Certified correlations of a spin-(½, ½, 1, ½) Heisenberg strip with four sites, one triangle, one square and one pendant spin per cell

Each cell n ∈ ℤ has spins aₙ, bₙ, cₙ and dₙ of lengths ½, ½, 1 and ½ (ħ = 1), and

H = Σₙ [aₙ·bₙ + aₙ·cₙ + cₙ·aₙ₊₁ + aₙ·dₙ + dₙ·aₙ₊₁ + cₙ·cₙ₊₁].

Bound the mean of O = aₙ·cₙ, averaged over n, in every ground state, and then other correlations.

Bounds, including those on probabilities, are rounded outwards (lower ones down, upper ones up). Widths and probabilities come from the printed bounds.

The spectrum of O runs from −1 to 0.5. A matrix-product state of bond dimension χ = 48 has energy at most U = −2.6895 per cell. A ground state of H is a trial state for H + tΣₙO, so if that operator's energy is at least L(t), then t⟨O⟩ ≥ L(t) − U.

For t = 2, that operator is the sum of the translates of

K = a₂·b₂ + 3 a₂·c₂ + c₁·a₂ + a₂·d₂ + d₁·a₂ + c₁·c₂.

The lowest sectors of K begin at −4.164 for total spin 0, −4.4414 for 1 and −4.217 for 2. So ⟨O⟩ ≥ (−4.442 + 2.6895)/2 ≥ −0.877.

Averaged over translations, any state's density matrix on the consecutive sites c₁, d₁, a₂, b₂, c₂, d₂, a₃, b₃, c₃ (written c₁…c₃) has equal marginals on its first and last five spins. Minimizing the energy over all such matrices, at round values of t picked with hindsight from the optimization below, gives:

t | L(t) | ⟨O⟩
−2 | −3.170 | ≤ 0.241
−1 | −2.881 | ≤ 0.192
−0.5 | −2.817 | ≤ 0.255
0.5 | −2.945 | ≥ −0.511
1 | −3.175 | ≥ −0.486
2 | −3.966 | ≥ −0.639

With t optimized for each side, and shown rounded, the interval closes as follows. A longer cluster gave a lower L(0) and is left out. Each row rests on separate certificates, which are not printed. Widths are fractions of the operator's spectral range.

best cluster tried of each length, by L(0) | L(0) | best t (lower, upper) | ⟨O⟩ | width | time
c₁…d₂ | −3.25001 | 1.293, −3.9 | −0.756 to 0.467 | 82% | 0.2 s
b₁…d₂ | −3.232 | 1.14, −3.53 | −0.738 to 0.434 | 78% | 0.2 s
a₁…d₂ | −3.230 | 1.1, −3.28 | −0.713 to 0.420 | 76% | 0.4 s
c₁…c₃ | −2.833 | 0.776, −0.99 | −0.471 to 0.192 | 44% | 1 s

Without any U, c₁…c₃ allows −1 to 0.5; with U = −1.87499 (χ = 1), −0.991 to 0.5; with U = −2.292 (χ = 2), −0.829 to 0.427; with U = −2.623 (χ = 4), −0.550 to 0.251; with U = −2.666 (χ = 8), −0.500 to 0.214.

The same method bounds other means. The last two columns, from the density matrix that gives L(0) and from the trial state, are uncertified.

operator | spectral range | proved on c₁…c₃ | width | at L(0) | trial state
aₙ·bₙ | 1 | −0.655 to −0.125 | 53% | −0.435 | −0.461
aₙ·cₙ | 1.5 | −0.471 to 0.192 | 44% | −0.121 | −0.114
aₙ·dₙ | 1 | −0.630 to −0.077 | 55% | −0.374 | −0.347
cₙ·cₙ₊₁ | 3 | −1.501 to −1.080 | 14% | −1.416 | −1.306
bₙ·cₙ | 1.5 | −0.436 to 0.445 | 59% | 0.106 | 0.081
cₙ·dₙ | 1.5 | −0.296 to 0.383 | 45% | 0.093 | 0.088
bₙ·dₙ | 1 | −0.082 to 0.25 | 33% | 0.245 | 0.226
bₙ·aₙ₊₁ | 1 | −0.627 to 0.152 | 78% | −0.344 | −0.141
dₙ·cₙ₊₁ | 1.5 | −0.332 to 0.359 | 46% | 0.063 | 0.036

These averages over n have consequences. The spins aₙ and cₙ add up to ½ with mean probability 20.5 to 64.8%. The spins cₙ and cₙ₊₁ are entangled for at least some n, as −1.08 < −1, the limit for separable states. The signs of ⟨aₙ·cₙ⟩, ⟨bₙ·cₙ⟩, ⟨cₙ·dₙ⟩, ⟨bₙ·dₙ⟩, ⟨bₙ·aₙ₊₁⟩ and ⟨dₙ·cₙ₊₁⟩ stay open.